Effective mass along ∇z from the ground state's density, in a body-centred tetragonal lattice with space group I4₁/acd

In the infinite continuum, H = −∇² + (∇²√ρ)/√ρ has ground state √ρ, where

ρ = 1 − 0.6 C₁
C₁ = sin 2x cos y sin z + sin x sin 2y cos z

The coordinates are the phases of the reciprocal basis vectors, in which ∇² = ∂x² + ∂y² + 1.5∂z². For small k along ∇z the lowest band is φ|k|². Bound φ = m/m*, which is also a mean-field condensate's superfluid fraction at this density.

Bounds are rounded outwards (lower ones down, upper ones up). Percentages come from the printed numbers.

For periodic u, the state √ρ exp(iκ(z + u)) has energy κ²J, where J = ⟨ρ|∇(z + u)|²⟩ is a mean over the cell. The best u is exact to order κ², so φ = min J/1.5. Subdividing the cell proves 0.34 ≤ ρ ≤ 1.66, so φ ≥ 0.34. By Cauchy–Schwarz, any conserved current also gives a lower bound. A uniform one gives φ ≥ 1/⟨1/ρ⟩ ≥ 0.89, and straight streamlines (Leggett) the mean of each line's harmonic mean, φ ≥ 0.90. At fixed z, ρ averages to 1, so no u(z) improves on φ ≤ 1.

Any u has a residual r = ∇·ρ∇(z + u), and correcting it would lower J by exactly ⟨r (−∇·ρ∇)⁻¹ r⟩. Replacing ρ there by its extremes puts the minimum between J − R/0.34 and J − R/1.66, where R = ⟨r (−∇²)⁻¹ r⟩. These seven waves are needed, with −∇²f = tf:

wave | t | mean square
f₁ = sin 2x cos y cos z − sin x sin 2y sin z | 6.5 | 1/4
f₂ = cos x sin y cos 2z | 8 | 1/8
f₃ = cos 2x sin 2z + cos 2y sin 2z | 10 | 1/2
f₄ = cos 3x sin y cos 2z − cos x sin 3y cos 2z | 16 | 1/4
f₅ = cos 4x sin 2z − cos 4y sin 2z | 22 | 1/2
f₆ = cos 3x sin 3y cos 2z | 24 | 1/8
f₇ = cos 4x cos 2y sin 2z + cos 2x cos 4y sin 2z | 26 | 1/4

∇z·∇C₁ = 1.5 f₁. So u = 0 has r = −0.9 f₁ and R = 0.9²×(1/4)/6.5 ≈ 0.03115, giving 0.938 ≤ φ ≤ 0.988. Next vary u in f₁.

−∇·(C₁∇f₁) = f₂ + (5/8) f₃ − 2 f₄ − (11/8) f₅ − 3 f₆ − (13/8) f₇

With coefficient c₁, J = 1.5 + 0.45 c₁ + 1.625 c₁². Near its minimum, u = −0.14 f₁ has J ≈ 1.46885 and
r = 0.01 f₁ − 0.084 f₂ − 0.0525 f₃ + 0.168 f₄ + 0.1155 f₅ + 0.252 f₆ + 0.1365 f₇.
Then R ≈ 0.00151 (its largest parts being 29% from f₄, 22% from f₆ and 20% from f₅), so 0.9762 ≤ φ ≤ 0.9787. The best u has the symmetry of ∇z·∇ρ, and all such waves up to a cutoff give:

symmetrized waves in u | J/1.5 ≤ | φ ≥ | φ ≤ | width/(1 − φ) | time
1 with t ≤ 6.5 | 0.9793 | 0.9763 | 0.9787 | 11% | 1 ms
4 with t ≤ 10 | 0.9791 | 0.9766 | 0.9786 | 9.1% | 0.9 ms
9 with t ≤ 22 | 0.97857 | 0.97740 | 0.97833 | 4.2% | 0.9 ms
20 with t ≤ 32 | 0.97816 | 0.97801 | 0.97813 | 0.55% | 0.9 ms
44 with t ≤ 56 | 0.978102 | 0.978081 | 0.978098 | 0.078% | 2 ms
97 with t ≤ 96 | 0.9780938 | 0.9780920 | 0.9780934 | 0.0064% | 2 ms
217 with t ≤ 160 | 0.97809301 | 0.97809296 | 0.97809300 | 0.00018% | 5 ms

So 1.02239766 ≤ m*/m ≤ 1.02239771. Second order in ρ − 1 gives 1 − 0.03115/1.5, which is provably too high, by about 5.2% of 1 − φ. Along ∇x, φ lies in [0.9633, 0.9634], so that direction is heavier.

Changing the modulation gives:

ρ | second order | certified φ
1 − 0.3 C₁ | 0.9948 | [0.9947, 0.9948]